Weighted clusters for the spin-1/2 XXZ model on the triangle-decorated lonsdaleite lattice, J = (1, 1, 1, 1), Δ = 2

Spins 1/2 sit on the infinite lonsdaleite lattice with an extra site joined to both ends of every bond. Its 3D cell has twelve sites (A1 to A4, B1 to B6, C1, C2), and A4(−1,0,0) is A4 shifted by (−1,0,0) cells. Each cell's 24 bonds form four symmetry classes:
class 1, J₁ = 1: A1–A4, A1–A4(−1,0,0), A1–A4(0,1,0), A2–A3, A2–A3(−1,0,0), A2–A3(0,1,0) (original bonds, making sheets)
class 2, J₂ = 1: A1–B1, A1–B2, A1–B5, A2–B3, A2–B4, A2–B6, A3–B3, A3–B4(0,−1,0), A3–B6(1,0,0), A4–B1(0,−1,0), A4–B2, A4–B5(1,0,0) (making sheets)
class 3, J₃ = 1: A1–A2, A3–A4(0,0,1) (original bonds, making dimers)
class 4, J₄ = 1: A1–C1, A2–C1, A3–C2, A4–C2(0,0,−1) (making three-site paths)
H = Σ J (SˣᵢSˣⱼ + SʸᵢSʸⱼ + Δ SᶻᵢSᶻⱼ) counts each bond once, with Δ = 2 and ħ = 1. Bound the ground-state energy per site, e.

Bounds are rounded outwards (lower ones down, upper ones up). Unless stated otherwise, gaps and percentages come from the printed numbers.

Let t₁, t₂, t₃, t₄ be the means of ⟨SˣSˣ + SʸSʸ⟩ over each class and z₁, z₂, z₃, z₄ those of ⟨SᶻSᶻ⟩ over each class. Then e = 0.5 t₁ + t₂ + (1/6)t₃ + (1/3)t₄ + z₁ + 2z₂ + (1/3)z₃ + (2/3)z₄. One bond splits by its total Sᶻ, with levels −1, 0, 0.5. Term by term, e ≥ −2 × 1 = −2.0000.

Any state bounds e from above. These repeat a unit along the given cell vectors, perhaps with commuting or disjoint gates on top, so that interval arithmetic can evaluate them on the infinite lattice.
optimized unit | repeated by | e ≤
twelve unentangled spins | (1,0,0) (0,1,0) (0,0,1) | −0.3888
twelve spins with 24 commuting gates exp(−iθSᶻSᶻ), one a bond, in local axes | (1,0,0) (0,1,0) (0,0,1) | −0.5186
one 14-site and one 10-site cluster | (1,2,0) (1,0,0) (0,0,1) | −0.5156
one 14-site and one 10-site cluster joined by five 4-site gates | (1,2,0) (1,0,0) (0,0,1) | −0.5404

For Anderson's cluster bound, spread one cell's total couplings, 6 for t₁, 12 for t₂, 2 for t₃, 4 for t₄, 12 for z₁, 24 for z₂, 4 for z₃ and 8 for z₄, over the matching terms in a cluster, to make an operator W. Averaged over its symmetry copies, ⟨W⟩ = 12e in the ground state, so e ≥ λ/12 for its lowest eigenvalue λ. The weights can be tuned, and other terms added with weights that cancel over equivalent places, since neither changes that average. These are five of 38 clusters tried with tuned weights, each the best trade-off of bound and simplicity in its size range, except IV, picked as a weaker contrast:
I, a class-4 bond with five of its seven neighbours: A1, C1, A2, B1, B5, A4(−1,0,0), A4(0,1,0)
II, A1 with its eight neighbours: A1, C1, A2, B1, B2, B5, A4, A4(−1,0,0), A4(0,1,0)
III, A1 with its eight neighbours and three further sites: A1, C1, A2, B1, B2, B5, A4, A4(−1,0,0), A4(0,1,0), C2(0,0,−1), C2(−1,0,−1), C2(0,1,−1)
IV, a class-4 bond with four of its seven neighbours and six further sites: A1, C1, A2, A4, A4(−1,0,0), A4(0,1,0), B3, B4, B6, C2(0,0,−1), C2(−1,0,−1), C2(0,1,−1)
V, A1 with its eight neighbours and five further sites: A1, B2, A4, C1, A2, B1, B5, A4(−1,0,0), A4(0,1,0), C2(0,0,−1), A3(0,0,−1), B3, C2(−1,0,−1), C2(0,1,−1)

The table has certified lower bounds on e, with the number of free weights in brackets. The gap is from a row's best bound to the best trial state's energy, relative to that energy's magnitude, 0.5404.
cluster | sites | bonds by class | equal weights | tuned weights | added pair terms | added four-site terms | gap | seconds
I | 7 | 2+4+1+2 | −0.6667 | −0.6226 (4) | none free | none free | 15% | 0.2
II | 9 | 3+6+1+2 | −0.6667 | −0.5793 (4) | none free | none free | 7.2% | 0.5
III | 12 | 3+6+1+5 | −0.7193 | −0.5767 (6) | −0.5753 (10) | not run | 6.5% | 2
IV | 12 | 3+3+1+5 | −1.0895 | −1.0038 (4) | −0.9939 (6) | not run | 84% | 2
V | 14 | 3+7+2+6 | −0.7363 | −0.5761 (20) | −0.5723 (70) | not run | 5.9% | 50
On V, tuned weights close 82% of the gap from −0.7363 and added pair terms 1.9%. The 9 sites of II beat the 12 of IV by 0.4146.

Number the sites of III from 1 to 12. Each row's terms share its weight evenly.
for | terms | equal weight | mean in a ground state of that W | tuned weight
t₁ | 1–7, 1–8, 1–9 | 6 | 0.004 | 6
t₂ | 1–4, 1–5, 1–6 | 6 | −0.098 | 9.2
t₂ | 4–9, 5–7, 6–8 | 6 | −0.353 | 2.8
t₃ | 1–3 | 2 | −0.369 | 2
t₄ | 1–2 | 0.8 | 0.082 | 2.8
t₄ | 2–3 | 0.8 | −0.185 | 0.89
t₄ | 7–10, 8–11, 9–12 | 2.4 | −0.250 | 0.31
z₁ | 1–7, 1–8, 1–9 | 12 | 0.012 | 12
z₂ | 1–4, 1–5, 1–6 | 12 | −0.063 | 14.91
z₂ | 4–9, 5–7, 6–8 | 12 | −0.192 | 9.09
z₃ | 1–3 | 4 | −0.201 | 4
z₄ | 1–2 | 1.6 | 0.069 | 5.22
z₄ | 2–3 | 1.6 | −0.114 | 2.86
z₄ | 7–10, 8–11, 9–12 | 4.8 | −0.153 | −0.08
Equal weights let z₂ be −0.192 on 4–9 but −0.063 on the equivalent 1–4. Tuning gives these two terms the weights 3.0 and 5.0, and both means become −0.117 in a mixture of the tuned W's lowest states. For total Sᶻ = 0, 1, 2, 3, 4, W's lowest levels are −6.9202, −6.9203, −6.9196, −6.9137, −6.9106, and no other sector goes below the least of them. With these rounded weights, interval Cholesky factorization proves W ≥ −6.9204, so e ≥ −0.5767.

That optimum still tells apart operators that the lattice makes equivalent. Added terms equalize the sets (a), (b) and (c) in turn, each the best of up to four tried, using three of the four further free weights.
set | added terms | mean just before its turn | weight
(a) | SˣSˣ + SʸSʸ on 1–10, 1–11, 1–12 | 0.021 | 0.234
(a) | SˣSˣ + SʸSʸ on 2–7, 2–8, 2–9 | −0.024 | −0.234
(b) | Sᶻ₁Sᶻ₁₀, Sᶻ₁Sᶻ₁₁, Sᶻ₁Sᶻ₁₂ | 0.018 | 0.243
(b) | Sᶻ₂Sᶻ₇, Sᶻ₂Sᶻ₈, Sᶻ₂Sᶻ₉ | −0.072 | −0.243
(c) | SˣSˣ + SʸSʸ on 2–4, 2–5, 2–6 | 0.058 | 0.304
(c) | SˣSˣ + SʸSʸ on 4–12, 5–10, 6–11 | 0.040 | −0.304
The 14 earlier weights are now 6, 9.264, 2.736, 2, 2.862, 0.871, 0.267, 12, 14.665, 9.335, 4, 5.195, 2.84, −0.035. With this rounding, W ≥ −6.9033, so e ≥ −0.5753, a gain of 0.0014. With unrounded weights, the three steps bring 34.3%, 43.2% and 22.5% of the gain.

The best lower bound is the table's entry for V with added pair terms, whose certificate isn't printed. So −0.5723 ≤ e ≤ −0.5404, which is 0.1516 to 0.1835 below the unentangled state's −0.3888.
uncertified mean | optimum of cluster V | best trial state | difference × coefficient in e
t₁ | −0.0116 | 0.0217 | 0.0167
t₂ | −0.1860 | −0.1891 | −0.0031
t₃ | −0.0199 | 0.0160 | 0.0060
t₄ | −0.1866 | −0.1887 | −0.0007
z₁ | −0.0002 | 0.0621 | 0.0623
z₂ | −0.1182 | −0.1436 | −0.0508
z₃ | 0.0080 | 0.0585 | 0.0168
z₄ | −0.1213 | −0.1447 | −0.0156
The last column adds up to 0.0316, which differs from cluster V's gap of 0.0319 owing to rounding.

Retuning cluster III, without added terms, at other values of Δ gives these bounds, beside some of its uncertified means:
Δ | e ≥ | z₁ | z₂ | z₃ | z₄
0.5 | −0.3572 | −0.002 | −0.09 | −0.003 | −0.09
1 | −0.4226 | −0.01 | −0.10 | −0.01 | −0.10
1.5 | −0.4976 | −0.003 | −0.12 | −0.01 | −0.11
2.5 | −0.6571 | −0.01 | −0.12 | −0.01 | −0.12
3 | −0.7382 | −0.004 | −0.12 | −0.005 | −0.12
4 | −0.9019 | −0.002 | −0.12 | −0.003 | −0.12
Used as a trial state at another Δ, the original ground state has energy e + (0.5 z₁ + z₂ + (1/6)z₃ + (1/3)z₄)(Δ − 2), which can't be below that row's bound. Since e ≤ −0.5404, Δ = 4 gives 0.5 z₁ + z₂ + (1/6)z₃ + (1/3)z₄ ≥ (−0.9019 + 0.5404)/2 ≥ −0.181 and Δ = 0.5 gives 0.5 z₁ + z₂ + (1/6)z₃ + (1/3)z₄ ≤ (−0.3572 + 0.5404)/(−1.5) ≤ −0.122.